Quantum Max Cut on a ring of 10

On 10 qubits, hᵢⱼ = (1 − SWAPᵢⱼ)/2 projects on a singlet. Bound the top eigenvalue λ of Σ hᵢⱼ over the 10 edges 1–2, 1–10, 2–3, 3–4, 4–5, 5–6, 6–7, 7–8, 8–9, 9–10.

Bounds are rounded outwards (lower ones down, upper ones up). Percentages come from the printed bounds, and the share of λ that the matching achieves is rounded down.

Any state's score bounds λ from below. A maximum cut, {1,3,5,7,9} | {2,4,6,8,10}, takes every edge, and scores 10/2 as a product state. Singlets on the matching 1–10, 2–3, 4–5, 6–7, 8–9 leave 1/4 on the other edges, and score 5 + 5/4 = 6.25.

From above, a star of d edges has Σh ≤ (d+1)/2, so the positive parts of 2⟨h⟩ − 1 form a fractional matching. Its dual, yᵢ + yⱼ ≥ 1 with y = 1 on {1,3,5,7,9} (0 elsewhere), gives λ ≤ (10 + 5)/2 = 7.5.

Squares of Hermitian operators are nonnegative, and expand by h² = h and {hᵢⱼ, hᵢₖ} = (hᵢⱼ + hᵢₖ − hⱼₖ)/2. Images are under the 20 symmetries generated by (2 10)(3 9)(4 8)(5 7) and (1 2 3 4 5 6 7 8 9 10).
  (3 − 2(h₁,₂ + h₁,₁₀))² = 9 − 6(h₁,₂ + h₁,₁₀) − 2h₂,₁₀, weight 1, 10 images
The weighted sum is ≥ 0, with constant 10×9 = 90. Dropping non-edges, each coefficient of −h should reach 12:
  10 edges like 1–2: 2×6 = 12
So λ ≤ 90/12 = 7.5.

Diagonalization certifies 7.01544 ≤ λ ≤ 7.01545. Measured from the lower end, the stars are 6.9% off and these squares 6.9%. At level k of a hierarchy, a semidefinite program finds the best sum of squares of degree-k polynomials in Paulis or swaps:
  Pauli level 1 (5 moments): λ ≤ 10.0001, 43% off
  swap level 1 (51 moments): λ ≤ 7.1078, 1.3% off
  Pauli level 2 (51 moments): λ ≤ 7.0182, 0.039% off
  swap level 1 plus products of two edges (99 moments): λ ≤ 7.01545, <0.001% off

Uncertified ⟨h⟩ at swap level 1 (in brackets, the top eigenstate), for one edge of each symmetry class: 0.71 (0.70) on 1–2.

Total spin 5 scores 0. For each lower total spin S, the top eigenvalue, and its bound from swap level 1 with ⟨hS²⟩ = S(S+1)⟨h⟩ imposed:
  S = 4, irrep [9,1], dimension 10 − 1 = 9: 2; bound 2.131
  S = 3, irrep [8,2], dimension 45 − 10 = 35: x/2 ≈ 3.879, where x³ − 12x² + 36x − 24 = 0; bound 4.188
  S = 2, irrep [7,3], dimension 120 − 45 = 75: 5.476; bound 5.813
  S = 1, irrep [6,4], dimension 210 − 120 = 90: 6.592; bound 6.798
  S = 0, irrep [5,5], dimension 252 − 210 = 42: 7.015; bound 7.107
Only S = 0 has a bound reaching λ.

By the printed squares alone, the matching achieves 6.25/7.5 ≥ 83.3% of λ.